Testing a local energy checked on a grid for a sech-type well on the line

(a) A particle on the line has H = −d²/dx² + V with V = −sech²x − 20 sech⁶x (ħ²/2m = 1). E₀ is its lowest energy. The ground state has no node, so work among even states. Put y = sech²x ∈ (0, 1], so that y′ = −2y tanh x, tanh²x = 1 − y and V = −y − 20y³. Let C be the least value of Hξ/ξ at y = 1/3, 2/3 and 1, where ξ > 0 has −ξ′/ξ = 7y tanh x. Prove or refute the claim E₀ ≥ C.
(b) As in (a), with V = −sech²x − 36 sech⁶x (which becomes −y − 36y³) and −ξ′/ξ = (1 + 9y) tanh x.
(c) As in (a), with V = −sech²x − 60 sech⁶x (which becomes −y − 60y³) and −ξ′/ξ = (15y − 1) tanh x.

Bounds are rounded outwards (lower ones down, upper ones up). Gaps and percentages come from the rounded numbers as printed.

(a) The local energy is −y − 20y³ + (21y² − 14y) − (49y² − 49y³) = −15y − 28y² + 29y³, with the values
  y = 1/3: −5 − 28/9 + 29/27 = −190/27
  y = 2/3: −10 − 112/9 + 232/27 = −374/27
  y = 1: −15 − 28 + 29 = −14
so C = −14. But at y = 3/4 it is −45/4 − 63/4 + 783/64 = −945/64, which is lower, so Barta's inequality with ξ does not give C.

The state ψ = (sech x)^a has ⟨yⁿ⁺¹⟩/⟨yⁿ⟩ = 2(a + n)/(2a + 2n + 1), and kinetic energy a²/(2a + 1). So ⟨H⟩ = a²/(2a + 1) − 2a/(2a + 1) − 160a(a + 1)(a + 2)/((2a + 1)(2a + 3)(2a + 5)), which has a minimum near a = 5.97, and a = 6 gives E₀ ≤ 36/13 − 12/13 − 3584/221 = −3176/221 < −14.371. That is less than C, so the claim is false.

A valid lower bound. For real W(x), integrating ‖ψ′ + Wψ‖² by parts gives H = A†A + U, with A = d/dx + W and U = V + W′ − W². As A†A ≥ 0, E₀ ≥ inf U, and a number lies under U if the difference can be written with no negative term. With W = (a + by) tanh x, U = −a² + (a² − 2ab + a − 2b − 1)y + (2ab − b² + 3b)y² + (b² − 20)y³, and inf U is largest near a = 3.09 and b = 3.51. For W = (77/25 + 88y/25) tanh x,
  W′ = 264y²/25 − 99y/25 and W² = 5929/625 + 7623y/625 − 5808y²/625 − 7744y³/625
  U = −5929/625 − 10723y/625 + 12408y²/625 − 4756y³/625
  U + 3601/250 = (y − 4/5)²(23992/3125 − 4756y/625) + (631/156250 − 43y/15625) ≥ 0
so E₀ ≥ −3601/250 = −14.404.

So −14.404 ≤ E₀ ≤ −14.371, a gap of 0.50% of the zero-point energy (6.61). Numerically (uncertified) E₀ ≈ −14.3866. On the same scale the lower bound misses it by 0.26%, and the upper by 0.24%. C = −14 lies above the numerical E₀ by 5.8% of that scale.

(b) The local energy is −y − 36y³ + (27y² − 17y) − (1 + 17y + 63y² − 81y³) = −1 − 35y − 36y² + 45y³, with the values
  y = 1/3: −1 − 35/3 − 4 + 5/3 = −15
  y = 2/3: −1 − 70/3 − 16 + 40/3 = −27
  y = 1: −1 − 35 − 36 + 45 = −27
so C = −27. But at y = 3/4 it is −1 − 105/4 − 81/4 + 1215/64 = −1825/64, which is lower, so Barta's inequality with ξ does not give C.

The state ψ = (sech x)^a has ⟨yⁿ⁺¹⟩/⟨yⁿ⟩ = 2(a + n)/(2a + 2n + 1), and kinetic energy a²/(2a + 1). So ⟨H⟩ = a²/(2a + 1) − 2a/(2a + 1) − 288a(a + 1)(a + 2)/((2a + 1)(2a + 3)(2a + 5)), which has a minimum near a = 8.55, and a = 9 gives E₀ ≤ 81/19 − 18/19 − 95040/3059 = −84897/3059 < −27.753. That is less than C, so the claim is false.

A valid lower bound. With W = ay tanh x, U = −(2a + 1)y + (3a − a²)y² + (a² − 36)y³, and inf U is largest near a = 8.99. For W = 9y tanh x,
  W′ = 27y² − 18y and W² = 81y² − 81y³
  U = −19y − 54y² + 45y³
  U + 5641/200 = 5641/200 − 19y − 54y² + 45y³ = (y − 19/20)²(1151/48 + 45y) + (361/48)(y − 71/76)² ≥ 0
so E₀ ≥ −5641/200 = −28.205.

So −28.205 ≤ E₀ ≤ −27.753, a gap of 4.9% of the zero-point energy (9.22). Numerically (uncertified) E₀ ≈ −27.7760. On the same scale the lower bound misses it by 4.7%, and the upper by 0.25%. C = −27 lies above the numerical E₀ by 8.4% of that scale.

(c) The local energy is −y − 60y³ + (45y² − 31y) − (1 − 31y + 255y² − 225y³) = −1 − y − 210y² + 165y³, with the values
  y = 1/3: −1 − 1/3 − 70/3 + 55/9 = −167/9
  y = 2/3: −1 − 2/3 − 280/3 + 440/9 = −415/9
  y = 1: −1 − 1 − 210 + 165 = −47
so C = −47. But at y = 3/4 it is −1 − 3/4 − 945/8 + 4455/64 = −3217/64, which is lower, so Barta's inequality with ξ does not give C.

The state ψ = (sech x)^a has ⟨yⁿ⁺¹⟩/⟨yⁿ⟩ = 2(a + n)/(2a + 2n + 1), and kinetic energy a²/(2a + 1). So ⟨H⟩ = a²/(2a + 1) − 2a/(2a + 1) − 480a(a + 1)(a + 2)/((2a + 1)(2a + 3)(2a + 5)), which has a minimum near a = 11.5, and a = 12 gives E₀ ≤ 144/25 − 24/25 − 23296/435 = −21208/435 < −48.754. That is less than C, so the claim is false.

A valid lower bound. With W = ay tanh x, U = −(2a + 1)y + (3a − a²)y² + (a² − 60)y³, and inf U is largest near a = 12.0. For W = (73y/6) tanh x,
  W′ = 73y²/2 − 73y/3 and W² = 5329y²/36 − 5329y³/36
  U = −76y/3 − 4015y²/36 + 3169y³/36
  U + 493/10 = 493/10 − 76y/3 − 4015y²/36 + 3169y³/36 = (y − 19/20)²(1909/40 + 3169y/36) + 8(y − 7/8)² + (1651/16000 − 1453y/14400) ≥ 0
so E₀ ≥ −493/10 = −49.3.

So −49.300 ≤ E₀ ≤ −48.754, a gap of 4.5% of the zero-point energy (12.2). Numerically (uncertified) E₀ ≈ −48.7733. On the same scale the lower bound misses it by 4.3%, and the upper by 0.16%. C = −47 lies above the numerical E₀ by 15% of that scale.